Frustrating spins 1 on a pair of butterflies linked at the wing tips

All 8 sites have spin s = 1. H = Σ J Sᵢ·Sⱼ over 12 bonds:
J = 2 on 1–2, 1–4, 2–3, 5–6, 5–8, 6–7
J = −1 on 3–7, 4–8
J = x on 1–3, 2–4, 5–7, 6–8
As x rises from 0, bound the first point x* at which the ground state's total spin changes.

Bounds are rounded outwards (lower ones down, upper ones up), and the intercepts and slopes of the states' lines are rounded up.

Write H = A + xB. For x ≤ 0, Lieb–Mattis applies to the sublattices {1,3,5,7} and {2,4,6,8}, of spins 4×1 = 4 and 4×1 = 4, so S = 0. Let E be the lowest energy with S = 0, and F that of the other 8 sectors. Certified diagonalization (<0.1 s) gives, at x = 0:
S | multiplets | energy ≥ | slope ⟨B⟩ ≤
0 | 91 | −19.510 | 3.643
1 | 232 | −18.890 | 3.413
2 | 280 | −17.719 | 2.999
3 | 238 | −15.526 | 2.938
The 5 sectors left out have energy ≥ −12.731.

Split B into solvable pieces:
  S₁·S₃ ≥ −1×(1 + 1) = −2; likewise S₂·S₄, S₅·S₇ and S₆·S₈
So B ≥ −4×2 = −8. By Weyl, F ≥ −18.89 − 8x while E's state at x = 0 gives E ≤ −19.509 + 3.643x, so x* ≥ 0.619/11.643 ≥ 0.0531.

E and F are concave, so they lie above their chords and below their states' lines ⟨A⟩ + x⟨B⟩. The spin holds while one of E's lines is under F's chords, and has changed once one of F's lines is under E's chords.
x = 2: E ≥ −20.64 with line −8.88 − 5.879x, and F ≥ −19.24 (S = 1) with line −8.334 − 5.452x.
  −19.509 + 3.643x minus F's chord is −0.619 at 0 and 7.017 at 2, so x* ≥ 2×0.619/7.636 ≥ 0.16.
x = 1: E ≥ −16.61 with line −16.983 + 0.375x, and F ≥ −16.317 (S = 1) with line −16.947 + 0.631x.
  −19.509 + 3.643x minus F's chord is −0.619 at 0 and 0.451 at 1, so x* ≥ 1×0.619/1.07 ≥ 0.57.
x = 0.5: E ≥ −17.769 with line −19.386 + 3.235x, and F ≥ −17.305 (S = 1) with line −18.715 + 2.822x.
  [0.5, 1] is safe: at worst, where two of E's lines meet at 2.403/2.86, −16.667 < −16.633.
  −16.983 + 0.375x minus F's chord is −0.291 at 1 and 3.007 at 2, so x* ≥ 1 + 1×0.291/3.298 ≥ 1.08.
x = 1.5: E ≥ −17.958 with line −10.99 − 4.644x, and F ≥ −16.992 (S = 1) with line −12.567 − 2.949x.
  −16.983 + 0.375x minus F's chord is −0.291 at 1 and 0.5715 at 1.5, so x* ≥ 1 + 0.5×0.291/0.8625 ≥ 1.16.
x = 1.2: E ≥ −16.8305 with line −13.8359 − 2.4953x, and F ≥ −16.3587 (S = 1) with line −15.0786 − 1.0666x.
  [1, 1.2] is safe: at worst, where two of E's lines meet at 3.1471/2.8703, −16.571 < −16.338.
  [1.2, 1.5] is safe: at worst, at 1.2, −16.830 < −16.359.
  [1.5, 2] is safe: at worst, at 1.5, −17.956 < −16.992.

So S = 0 for every x up to 2, and x* is larger, if it exists. Classical spins start to cant near 0.667. Further diagonalization finds a ground state with S = 0 at x = 3, 5 and 10.